Two-electron density-matrix bounds for H₂BO with B–H1 at 2.4 Å, (7e, 7o)

The model geometry is planar C2v, with these bond lengths in Å: B–O 1.28; each B–H 1.22. Angle: H1–B–H2 120°. From there B–H1 is set to 2.4 Å, the pieces moving rigidly. H is the Coulomb Hamiltonian of 7 electrons in the 7 natural orbitals of a ²A′ CASSCF/def2-SVP solution, with 4 inner orbitals (4 a′) kept full. This finite model is defined by its integrals in double precision, and its lower bounds say nothing about the continuum.

Orbitals (Cs labels; main atomic weights):
1 (a′): σ(B–O); O 2p 70%, B 2p 18%
2 (a″): π(B–O); O 2p 76%, B 2p 23%
3 (a′): mixed; O 2p 69%, B 2p 23%
4 (a′): H1 1s
5 (a′): mixed; B 2p 51%, O 2p 25%
6 (a″): π*(B–O); B 2p 66%, O 2p 20%, non-valence 14%
7 (a′): σ*(B–O); B 2p 32%, B 2s 20%, O 2s 13%, non-valence 23%

The determinant Φ with occupations |2221000⟩ and unpaired spins up lies at −100.5148 hartree. E is H's lowest doublet eigenvalue, in millihartree (mEh) from there, and −E will be called the correlation energy. How closely does each positivity condition bound E, and what does it forbid?

Energy bounds are rounded outwards (lower ones down, upper ones up). The gaps and percentages that follow come from the printed numbers, and are rounded down where marked ≥.

⟨H⟩ is linear in the one- and two-electron density matrices (the moments), so its minimum under conditions that every state obeys is a lower bound, here certified in interval arithmetic. The minimizing moments are called the optimum. With annihilators a, occupations n = a†a and their total N, ⟨B†B⟩ ≥ 0 for any linear combination B of monomials aa (D), a†a† (Q) or a†a (G). For aaa (T1) or a†aa (T2), the three-electron terms cancel in ⟨B†B + BB†⟩ ≥ 0. With S_z = S = 1/2, the sum rules are ⟨X(N↑ − 4)⟩ = ⟨X(N↓ − 3)⟩ = ⟨XS₊⟩ = 0 for X = 1 or a†a. They fix 6 ↑↑, 12 ↑↓ and 3 ↓↓ electron pairs, and 3, 12 and 6 hole pairs. The 923 distinct moments fill blocks of these sizes.
operators | A′ | A″
D, Q, ΔS_z = 0 | 29 | 20
D, Q, ΔS_z = ±1 | 11 | 10
G, ΔS_z = 0 | 58 | 40
G, ΔS_z = ±1 | 29 | 20
T1, ΔS_z = ±1/2 | 75 | 72
T1, ΔS_z = ±3/2 | 15 | 20
T2, ΔS_z = ±1/2 | 260 | 230
T2, ΔS_z = ±3/2 | 75 | 72

H couples Φ by V = 174 mEh to a function with occupations |2201200⟩ that lies Δ = 983 above it, so those two alone reach about Δ/2 − √(V² + Δ²/4) = −30. Full CI (404 ²A′ functions) gives a state Ψ with the leading weights |2221000⟩ 0.933, |2201200⟩ 0.016, |2111110⟩ 0.016, |2021020⟩ 0.0099, |1121011⟩ 0.0067, |1211101⟩ 0.0064 and occupations 1.978, 1.952, 1.934, 1.002, 0.064, 0.048, 0.022. Ψ proves E ≤ −132.477 and is numerically exact, so a lower bound's gap to that is its own slack. Among cheaper upper bounds, CISD (89 functions) gives −123.3, CISDT (239 functions) gives −124.6 and CISDTQ (361 functions) gives −132.15, with excitations counted by orbital occupations.

In the ladder, Pauli caps each spin orbital at one electron. An eigenvalue is the least value of a condition's mean square over B with coefficients of norm 1, and the last column has those below −10⁻⁵ of the next two conditions, at each optimum.
conditions | E ≥ | gap | gap over −E | seconds | eigenvalues
D | −3392 | 3259.523 | 2460% | 0.9 | Q −2.5, G −8.9
D+Pauli | −2385 | 2252.523 | 1700% | 0.6 | Q −1.0, G −4.6
DQ | −795 | 662.523 | 500% | 0.9 | G −1.2, T1 −0.32
DG | −141.15 | 8.673 | 6.5% | 0.8 | Q −0.027, T1 −0.026
DQG | −137.55 | 5.073 | 3.8% | 0.9 | T1 −0.0029, T2 −0.0050
DQG+T1 | −135.97 | 3.493 | 2.6% | 1.8 | T2 −0.0018
DQG+T2 | −133.201 | 0.724 | 0.55% | 13 | –
DQG+T1+T2 | −133.201 | 0.724 | 0.55% | 13 | –

D alone lets orbital 4 [H1 1s] hold 3.33 electrons, and Pauli closes 31% of the D gap.

The D+Pauli optimum violates Q, for example on orbital 4 [H1 1s]. For B = a†₄↑a†₄↓, B†B = (1−n₄↑)(1−n₄↓) = 1 − n₄↑ − n₄↓ + n₄↑n₄↓ has the mean 0.001 in Ψ, but −0.935 in that optimum. In all, Q closes 71% of the D+Pauli gap. Imposing this inequality alone gives E ≥ −2028, or 22% of the gain from Q.

The DQ optimum violates G, for example on orbitals 4 [H1 1s] and 7 [σ*(B–O)]. For B = a†₄↑a₇↓, B†B = (1−n₄↑)n₇↓ = n₇↓ − n₄↑n₇↓ has the rounded mean 0.000 in Ψ, but −0.107 in that optimum. In all, G closes 99.2% of the DQ gap. Imposing this inequality alone gives E ≥ −791, or 0.6% of the gain from G. All of G on these 2 orbitals gives E ≥ −787, or 1.2% of that gain.

The DG optimum violates Q, for example on orbitals 2 [π(B–O)] and 6 [π*(B–O)]. Take B₁ = a†₆↑a†₆↓ and B₂ = a†₂↑a†₂↓.
rounded mean of | Ψ | DG
B₁†B₁ = (1−n₆↑)(1−n₆↓) = 1 − n₆↑ − n₆↓ + n₆↑n₆↓ | 0.964 | 0.963
B₂†B₂ = (1−n₂↑)(1−n₂↓) = 1 − n₂↑ − n₂↓ + n₂↑n₂↓ | 0.012 | 0.010
B₁†B₂ = a₆↓a₆↑a†₂↑a†₂↓ = a†₂↑a†₂↓a₆↓a₆↑ | −0.102 | −0.116
In the last column the cross term's size exceeds the Cauchy–Schwarz limit √(0.963×0.010) = 0.098. For B = B₁ + 7B₂, ⟨B†B⟩ = 0.963 + 49×0.010 − 14×0.116 = −0.171, against 0.124 in Ψ. In all, Q closes 42% of the DG gap. Imposing this 2×2 block alone gives E ≥ −140.96, or 5.3% of the gain from Q. All of Q on these 2 orbitals gives E ≥ −140.94, or 5.8% of that gain.

The DQG optimum violates T1, for example on orbitals 1 [σ(B–O)], 2 [π(B–O)] and 7 [σ*(B–O)]. For B = a₇↓a₂↓a₁↓ (braces are anticommutators), {B†, B} = n₁↓n₂↓n₇↓ + (1−n₁↓)(1−n₂↓)(1−n₇↓) = 1 − n₁↓ − n₂↓ − n₇↓ + n₁↓n₂↓ + n₁↓n₇↓ + n₂↓n₇↓ has the mean 0.0004 in Ψ, but −0.0007 in that optimum. In all, T1 closes 31% of the DQG gap. Imposing this inequality alone gains next to nothing. All of T1 on these 3 orbitals gives E ≥ −137.46, or 5.7% of the gain from T1.

The DQG optimum violates T2, for example on orbitals 1 [σ(B–O)], 3, 5 [mixed] and 7 [σ*(B–O)]. Take B₁ = a†₁↑a₃↓a₁↓ and B₂ = a†₅↑a₇↓a₁↓.
rounded mean of | Ψ | DQG
{B₁†, B₁} = (1−n₁↑)n₁↓n₃↓ + n₁↑(1−n₁↓)(1−n₃↓) = n₁↑ − n₁↑n₁↓ − n₁↑n₃↓ + n₁↓n₃↓ | 0.0057 | 0.0055
{B₂†, B₂} = n₁↓(1−n₅↑)n₇↓ + (1−n₁↓)n₅↑(1−n₇↓) | 0.0007 | −0.0001
{B₁†, B₂} = [n₁↓ + (1−n₁↓)]a†₃↓a†₅↑a₇↓a₁↑ = a†₃↓a†₅↑a₇↓a₁↑ | −0.0006 | −0.0019
The last column's −0.0001 for B₂ is already impossible, and the cross term makes it worse. For B = B₁ + 2B₂, ⟨B†B + BB†⟩ = 0.0055 − 4×0.0001 − 4×0.0019 = −0.0025, against 0.0061 in Ψ. In all, T2 closes 86% of the DQG gap. Imposing this 2×2 block alone gains next to nothing. All of T2 on these 4 orbitals gives E ≥ −137.25, or 6.9% of the gain from T2.

The DQG+T1 optimum violates T2, for example on orbitals 1 [σ(B–O)], 2 [π(B–O)], 3 [mixed], 6 [π*(B–O)] and 7 [σ*(B–O)]. Take B₁ = a†₆↑a₆↓a₃↓, B₂ = a†₇↑a₇↓a₃↓, B₃ = a†₂↑a₃↓a₂↓ and B₄ = a†₁↑a₃↓a₁↓.
rounded mean of | Ψ | DQG+T1
{B₁†, B₁} = n₃↓(1−n₆↑)n₆↓ + (1−n₃↓)n₆↑(1−n₆↓) = n₆↑ − n₃↓n₆↑ + n₃↓n₆↓ − n₆↑n₆↓ | 0.014853 | 0.016567
{B₂†, B₂} = n₃↓(1−n₇↑)n₇↓ + (1−n₃↓)n₇↑(1−n₇↓) | 0.008344 | 0.008923
{B₃†, B₃} = (1−n₂↑)n₂↓n₃↓ + n₂↑(1−n₂↓)(1−n₃↓) | 0.008423 | 0.008719
{B₄†, B₄} = (1−n₁↑)n₁↓n₃↓ + n₁↑(1−n₁↓)(1−n₃↓) | 0.005662 | 0.005468
{B₁†, B₂} = [n₃↓ + (1−n₃↓)]a†₆↓a†₇↑a₇↓a₆↑ = a†₆↓a†₇↑a₇↓a₆↑ | −0.001669 | −0.002012
{B₁†, B₃} = −[n₃↓ + (1−n₃↓)]a†₂↑a†₆↓a₆↑a₂↓ = −a†₂↑a†₆↓a₆↑a₂↓ | 0.010320 | 0.011077
{B₁†, B₄} = −[n₃↓ + (1−n₃↓)]a†₁↑a†₆↓a₆↑a₁↓ = −a†₁↑a†₆↓a₆↑a₁↓ | −0.001071 | −0.001377
{B₂†, B₃} = −[n₃↓ + (1−n₃↓)]a†₂↑a†₇↓a₇↑a₂↓ = −a†₂↑a†₇↓a₇↑a₂↓ | −0.001059 | −0.001296
{B₂†, B₄} = −[n₃↓ + (1−n₃↓)]a†₁↑a†₇↓a₇↑a₁↓ = −a†₁↑a†₇↓a₇↑a₁↓ | 0.006081 | 0.006345
{B₃†, B₄} = [n₃↓ + (1−n₃↓)]a†₁↑a†₂↓a₂↑a₁↓ = a†₁↑a†₂↓a₂↑a₁↓ | −0.001686 | −0.002035
For B = 4B₁ + 5B₂ − 6B₃ − 7B₄, the last column gives ⟨B†B + BB†⟩ = 16×0.016567 + 25×0.008923 + 36×0.008719 + 49×0.005468 − 40×0.002012 − 48×0.011077 + 56×0.001377 + 60×0.001296 − 70×0.006345 − 84×0.002035 = −0.002431, against 0.021016 in Ψ. In all, T2 closes 79% of the DQG+T1 gap. Imposing this 4×4 block alone gains next to nothing. All of T2 on these 5 orbitals gives E ≥ −135.91, or 2.2% of the gain from T2.

The optima's moments, here and above, are uncertified. In this selection, n with no arrow counts both spins, and S is an orbital's spin.
rounded mean of | Ψ | DQG+T1+T2 | DQG+T1 | DQG | DQ
n₁ | 1.978 | 1.977 | 1.976 | 1.976 | 1.742
n₂ | 1.952 | 1.951 | 1.948 | 1.946 | 1.685
n₃ | 1.934 | 1.933 | 1.930 | 1.926 | 1.688
n₄ | 1.002 | 1.002 | 1.002 | 1.003 | 1.006
n₅ | 0.064 | 0.065 | 0.068 | 0.072 | 0.310
n₆ | 0.048 | 0.049 | 0.052 | 0.053 | 0.314
n₇ | 0.022 | 0.023 | 0.023 | 0.024 | 0.254
a†₅↑a†₅↓a₃↓a₃↑ | −0.129 | −0.129 | −0.133 | −0.138 | −0.367
a†₆↑a†₆↓a₂↓a₂↑ | −0.102 | −0.104 | −0.107 | −0.105 | −0.389
a†₇↑a†₇↓a₁↓a₁↑ | −0.059 | −0.059 | −0.062 | −0.065 | −0.216
S₂·S₆ | −0.015 | −0.015 | −0.017 | −0.016 | 0.002
S₃·S₅ | −0.014 | −0.014 | −0.015 | −0.013 | 0.005

So −133.201 ≤ E ≤ −132.477. CISD provably holds at least 123.3/137.55 ≥ 89.6% of the correlation energy by DQG, and 123.3/133.201 ≥ 92.5% by DQG+T1+T2.